Partition function of an Ising spin glass on a 4×4 square grid

Spins σ = ±1 on sites a to p have H = −ΣJσσ′ over 24 bonds.
J = 1: gk, hl, ij, jk, jn, kl, lp, no
J = −1: ab, ae, bc, bf, cd, cg, dh, ef, ei, fg, fj, gh, im, ko, mn, op
Bound ln Z at kT = 2.

Bounds are rounded outwards (lower ones down, upper ones up), and the gaps between them come from the printed numbers.

As a trial state, keep only the tree ab, ae, bf, cd, cg, dh, fg, gk, ij, im, jk, kl, lp, mn, op. Correlations multiply along it, with t = tanh(1/2) = 0.4621, so the other bonds' J⟨σσ⟩ are: bc via fg, t³; ef via ab, t³; ei via abfgkj, −t⁷; fj via gk, t³; gh via cd, t³; hl via dcgk, −t⁵; jn via im, t³; ko via lp, t³; no via mijklp, −t⁷. Gibbs–Bogoliubov adds (6t³ − t⁵ − 2t⁷)/T to 16 ln 2 + 15 ln cosh(1/2), so ln Z ≥ 13.173. Retuning the tree's correlations gives 13.317, with bf moving most, to −0.72.

If a random tree contains each bond with probability ρ, then H is the mean of tree models with couplings J/ρ, and convexity bounds ln Z from above. With the two trees
ab, bc, cd, cg, dh, ef, fj, gk, hl, im, jk, ko, lp, mn, no
ae, bc, bf, cd, ef, ei, fg, gh, ij, jk, jn, kl, mn, no, op
equally likely, ln Z ≤ 16 ln 2 + 9 ln cosh(1) + 6 ln cosh(1/2) ≤ 15.716. Over all 100,352 spanning trees, ρ is the effective resistance: 61/112 on fg, fj, gk, jk; 127/224 on bf, cg, ef, gh, ij, jn, kl, ko; 75/112 on bc, ei, hl, no; 157/224 on ab, ae, cd, dh, im, lp, mn, op. That gives 15.483.

Any n sites can hold Σρ ≤ n − 1, and within that limit the best ρ evens out |J|/ρ. The densest part is the whole graph, with Σ|J| = 24 for 15 tree bonds. So ln Z ≤ 16 ln 2 + 15 ln cosh(4/5) ≤ 15.452, whatever the signs.

Splitting Z by the relative signs of some spins merges them into one, which feels the sum of their fields. Each line bounds one branch's ln Z with its own best ρ, after any constant ΣJσσ′/T among the merged spins.
e = j: field −a − 2f + k + n; 15 ln 2 + ln cosh(1) + 11 ln cosh(9/11) + 2 ln cosh(1/2) ≤ 14.4034
e = −j: field −a − 2i − k − n; 15 ln 2 + ln cosh(1) + 13 ln cosh(10/13) ≤ 14.3487
e = j = o: field −a − 2f + 2n − p; 14 ln 2 + 2 ln cosh(1) + 9 ln cosh(7/9) + 2 ln cosh(1/2) ≤ 13.2971
e = j = −o: field −a − 2f + 2k + p; 14 ln 2 + 3 ln cosh(1) + 7 ln cosh(6/7) + 2 ln cosh(1/2) ≤ 13.5528
e = −j = o: field −a − 2i − 2k − p; 14 ln 2 + 2 ln cosh(1) + 9 ln cosh(7/9) + 2 ln cosh(1/2) ≤ 13.2971
e = −j = −o: field −a − 2i − 2n + p; 14 ln 2 + 3 ln cosh(1) + 7 ln cosh(5/7) + 3 ln cosh(2/3) ≤ 13.2797
e = j = o = b: field −2a − c − 3f + 2n − p; 13 ln 2 + ln cosh(3/2) + 2 ln cosh(1) + 7 ln cosh(11/14) + 2 ln cosh(1/2) ≤ 12.9435
e = j = o = −b: field c − f + 2n − p; 13 ln 2 + ln cosh(1) + 8 ln cosh(3/4) + 2 ln cosh(1/2) ≤ 11.7511
e = j = −o = b: field −2a − c − 3f + 2k + p; 13 ln 2 + ln cosh(3/2) + 4 ln cosh(1) + 4 ln cosh(7/8) + 2 ln cosh(1/2) ≤ 13.2101
e = j = −o = −b: field c − f + 2k + p; 13 ln 2 + ln cosh(1) + 7 ln cosh(6/7) + 2 ln cosh(1/2) ≤ 11.9921
e = −j = o = b: field −2a − c − f − 2i − 2k − p; 13 ln 2 + 3 ln cosh(1) + 7 ln cosh(6/7) + 2 ln cosh(1/2) ≤ 12.8597
e = −j = o = −b: field c + f − 2i − 2k − p; 13 ln 2 + 2 ln cosh(1) + 7 ln cosh(6/7) + 2 ln cosh(1/2) ≤ 12.4259
e = −j = −o = b: field −2a − c − f − 2i − 2n + p; 13 ln 2 + 4 ln cosh(1) + 8 ln cosh(3/4) ≤ 12.8122
e = −j = −o = −b: field c + f − 2i − 2n + p; 13 ln 2 + 3 ln cosh(1) + 8 ln cosh(3/4) ≤ 12.3784
The table sums Z over these branches and those of further splits, giving each its own retuned tree for the lower bound. The spins are picked greedily for the upper bound, in an untimed search. Gaps are relative to ln Z − 16 ln 2, which by enumeration is 2.957.
spins merged | ln Z ≥ | ln Z ≤ | gap | time
ej | 13.511 | 15.070 | 53% | 0.1 s
ejo | 13.657 | 14.750 | 37% | 0.2 s
ejob | 13.723 | 14.728 | 34% | 0.4 s
ejobg | 13.853 | 14.509 | 22% | 0.6 s
ejobgl | 14.019 | 14.095 | 2.6% | 0.5 s
ejobgld | 14.035 | 14.067 | 1.1% | 0.6 s
ejobgldm | 14.046 | 14.047 | 0.034% | 0.5 s

Of nine rings of 4 bonds, efji, ghlk and jkon are frustrated. Enumeration gives the levels −18 (×12), −16 (×64), −14 (×172), −12 (×576), … and ln Z = 14.047. Bethe's choice ρ = 1 gives 13.973, which the bounds already show to be too low. At other temperatures, without branching, ln Z is bounded as follows.
T | tree ≥ | exact | reweighted ≤
8 | 11.20 | 11.28 | 11.39
4 | 11.57 | 11.84 | 12.26
1 | 20.38 | 21.25 | 25.30
1/2 | 38.08 | 38.58 | 48.72